The transverse-field Ising model on a 10-site fragment of the honeycomb lattice, at Γ = 1.5

With Pauli matrices on 10 sites, H = C − Γ Σ Xᵢ and C = Σ J ZᵢZⱼ over 9 bonds:
J = 1 on 1–3, 2–3, 8–9, 8–10
J = −1 on 3–4, 4–5, 5–6, 6–7, 7–8
Bound the lowest energy E₀.

Bounds are rounded outwards (lower ones down, upper ones up), and the values g(b) are rounded down before they are summed. Errors come from the printed bounds.

C is least, −9, in 2 configurations, such as {3…8} down. So −9 − 10×1.5 = −24 ≤ E₀ ≤ −15, the energy with every X = 1. Give each site half of its bonds' energy, of size at most ½Σ|J|. Xᵢ anticommutes with that, so E₀ ≥ −4×√(1.5² + 0.5²) − 4×√(1.5² + 1²) − 2×√(1.5² + 1.5²) ≥ −17.779.

No off-diagonal element is positive, so E₀ ≥ min Hψ/ψ over configurations, for any ψ > 0 (Barta). Take ψ = r^(C/2) with r = 0.735. If flipping site i raises C by 2bᵢ, then Hψ/ψ = Σ g(bᵢ) with g(b) = −b/2 − 1.5×0.735ᵇ, which is at least −2.096 at b = 3, −1.811 at 2, −1.603 at 1, −1.5 at 0, −1.541 at −1, −1.777 at −2, −2.278 at −3. The worst configuration at each value of C:
C | configurations | down spins of the worst | Hψ/ψ
−9 | 2 | {3…8} | 2g(3) + 4g(2) + 4g(1) ≥ −17.848
−7 | 18 | {1,3…8} | g(3) + 4g(2) + 4g(1) + g(−1) ≥ −17.293
−5 | 72 | {3,4,5,7,8} | 2g(3) + g(2) + 4g(1) + 2g(0) + g(−2) ≥ −17.192
−3 | 168 | {3…7} | g(3) + 3g(2) + 2g(1) + g(0) + 2g(−1) + g(−3) ≥ −17.595
−1 | 252 | {1,2,7} | g(3) + 2g(2) + 2g(1) + g(0) + 2g(−1) + g(−2) + g(−3) ≥ −17.561
1 | 252 | {3,4,5,7} | g(3) + g(2) + 2g(1) + g(0) + 2g(−1) + 2g(−2) + g(−3) ≥ −17.527
3 | 168 | {1,2,5,7} | g(3) + 2g(1) + g(0) + 2g(−1) + 3g(−2) + g(−3) ≥ −17.493
5 | 72 | {1,2,3,7} | g(2) + 2g(0) + 4g(−1) + g(−2) + 2g(−3) ≥ −17.308
7 | 18 | {4,7} | 2g(0) + 4g(−1) + 2g(−2) + 2g(−3) ≥ −17.274
9 | 2 | {1,2,3,5,7} | 4g(−1) + 4g(−2) + 2g(−3) ≥ −17.828
So Barta's bound is E₀ ≥ −17.848.

The eigenvector certifies −16.55219 ≤ E₀ ≤ −16.55218. It has mean X ≈ 0.89, and weight ≈ 0.043 on the 2 minima of C. Optimized Barta and Rayleigh bounds, with sizes counted after symmetry, and errors from that upper end relative to the 1.55218 that it gains below −15:
  log ψ ∝ C (1 parameter): −17.839 (83%) and −16.504 (3.1%)
  a weight per bond (4 parameters): −17.753 (77%) and −16.504 (3.1%)
  + ZᵢZⱼ at distance 2 (8 parameters): −16.835 (18%) and −16.5474 (0.31%)
  + all ZᵢZⱼ (17 parameters): −16.690 (8.9%) and −16.55143 (0.048%)
  + any function of each bᵢ (18 parameters): −16.624 (4.6%) and −16.55188 (0.019%)
Minimizing ⟨H⟩ subject only to ⟨O†O⟩ ≥ 0 needs no enumeration. It gives −16.656 (6.7%; 55 moments) with O spanned by 1 and single Paulis, −16.656 (6.7%; 86 moments) with bond ZZ too and −16.5560 (0.25%; 357 moments, 0.2 s) with all bond strings.

The two simple lower bounds at other fields, each retuned:
Γ | anticommutation ≥ | r | Barta ≥ | E₀ ≤
0.25 | −9.41 | 0.381 | −9.56 | −9.20
1 | −13.74 | 0.651 | −13.86 | −12.43
3 | −31.53 | 0.8496 | −31.54 | −30.75
10 | −100.48 | 0.9513 | −100.48 | −100.22